Sharing the kinetic energy among the terms of the potential 10 ln r + r

In the continuum in three dimensions, H = −∇² + V(r) (ħ = 1, mass ½), with V(r) = 10 ln r + r. Bound the lowest level E for ℓ = 1, ℓ = 3 and ℓ = 5 by splitting H into two one-term problems. Errors, in brackets, are relative to the kinetic energy.

Bounds are rounded outwards (lower ones down, upper ones up), and the scaled levels ε are rounded down. Errors come from the printed numbers.

Give each term a share x of T = −∇². The lowest level of a sum is at least the sum of the lowest levels, which by scaling are 10[ε − ½ ln(10/x)] for 10 ln r and x^(1/3) ε for r. Each ε is the level for coefficients of unit size. It depends on λ, where the centrifugal term is (λ² − ¼)/r². Validated node counts bound ε from below. The best shares make ⟨T⟩ equal in the pieces' own ground states. Next, λ²/r² can have its own shares y, so that a piece's kinetic part is proportional to x(−d²/dr² − 1/(4r²)) + yλ²/r², and its own λ is λ√(y/x). The best y make the pieces agree on ⟨1/r²⟩ too. Moments are uncertified, as is a piece's slack, which is its energy in the true state minus its lowest level. Errors are measured from the middle of the true level's interval.

For ℓ = 1, λ = 1.5, and the true level has 5.93929 < E < 5.93930, ⟨T⟩ ≈ 5.51 and ⟨1/r²⟩ ≈ 1.64. With ε = 1.64114 and 3.36125, equal shares give 1.433 + 2.668, or E ≥ 4.10 (33%), and ⟨T⟩ ≈ 10.0 and 1.78. Shares 0.9082 and 0.0918 give 4.41702 + 1.51629, or E ≥ 5.9333 (0.11%), with ⟨T⟩ ≈ 5.51 and 5.51, and ⟨1/r²⟩ ≈ 1.65 and 1.54. With both kinds of share:
term | x | y | own λ | ε | level | ⟨1/r²⟩ | share of slack
10 ln r | 0.88 | 0.9198 | 1.5335 | 1.65614 | 4.40931 | 1.64 | 12%
r | 0.12 | 0.0802 | 1.2263 | 3.09815 | 1.52814 | 1.64 | 88%
This sums to E ≥ 5.9374 (0.034%), so y removes 68% of the error. The radial function r exp(−½(r/b)²) has ⟨H⟩ ≈ 2.5/b² + 3.51578 + 10 ln b + 1.50451b. At b = 0.674 that is 5.503 − 0.429 + 1.014, so E ≤ 6.09 (2.7%). The radial function r exp(−½(r/b)^1.5) has ⟨H⟩ ≈ 1.214834/b² + 6.97692 + 10 ln b + 2.1597b. At b = 0.47 that is 5.49947 − 0.57331 + 1.01506, so E ≤ 5.9413 (0.036%).

For ℓ = 3, λ = 3.5, and the true level has 13.205319 < E < 13.205320, ⟨T⟩ ≈ 5.90 and ⟨1/r²⟩ ≈ 0.398. With ε = 2.28414 and 5.05092, equal shares give 7.863 + 4.009, or E ≥ 11.87 (23%), and ⟨T⟩ ≈ 10.0 and 2.67. Shares 0.848 and 0.152 give 10.50410 + 2.69558, or E ≥ 13.1996 (0.097%), with ⟨T⟩ ≈ 5.90 and 5.91, and ⟨1/r²⟩ ≈ 0.400 and 0.386. With both kinds of share:
term | x | y | own λ | ε | level | ⟨1/r²⟩
10 ln r | 0.8 | 0.857 | 3.6225 | 2.3128 | 10.499357 | 0.398
r | 0.2 | 0.143 | 2.9595 | 4.62565 | 2.705097 | 0.397
This sums to E ≥ 13.20445 (0.015%), so y removes 85% of the error. The radial function r³ exp(−½(r/b)^1.5) has ⟨H⟩ ≈ 1.8236012/b² + 11.374118 + 10 ln b + 3.2419577b. At b = 0.556 that is 5.899026 + 5.504248 + 1.802528, so E ≤ 13.20581 (0.0083%).

For ℓ = 5, λ = 5.5, and the true level has 17.900103 < E < 17.900104, ⟨T⟩ ≈ 6.27 and ⟨1/r²⟩ ≈ 0.183. With ε = 2.67263 and 6.49301, equal shares give 11.748 + 5.154, or E ≥ 16.90 (16%), and ⟨T⟩ ≈ 10.0 and 3.44. Shares 0.797 and 0.203 give 14.078872 + 3.816027, or E ≥ 17.8948 (0.085%), with ⟨T⟩ ≈ 6.27 and 6.27, and ⟨1/r²⟩ ≈ 0.184 and 0.179. With both kinds of share:
term | x | y | own λ | ε | level | ⟨1/r²⟩
10 ln r | 0.73 | 0.806 | 5.7792 | 2.7166 | 14.079521 | 0.183
r | 0.27 | 0.194 | 4.6621 | 5.91042 | 3.820084 | 0.183
This sums to E ≥ 17.89960 (0.0080%), so y removes 91% of the error. The radial function r⁵ exp(−½(r/b)^1.5) has ⟨H⟩ ≈ 2.343299/b² + 14.0045596 + 10 ln b + 4.165865b. At b = 0.611 that is 6.276901 + 9.077976 + 2.545344, so E ≤ 17.90023 (0.0020%).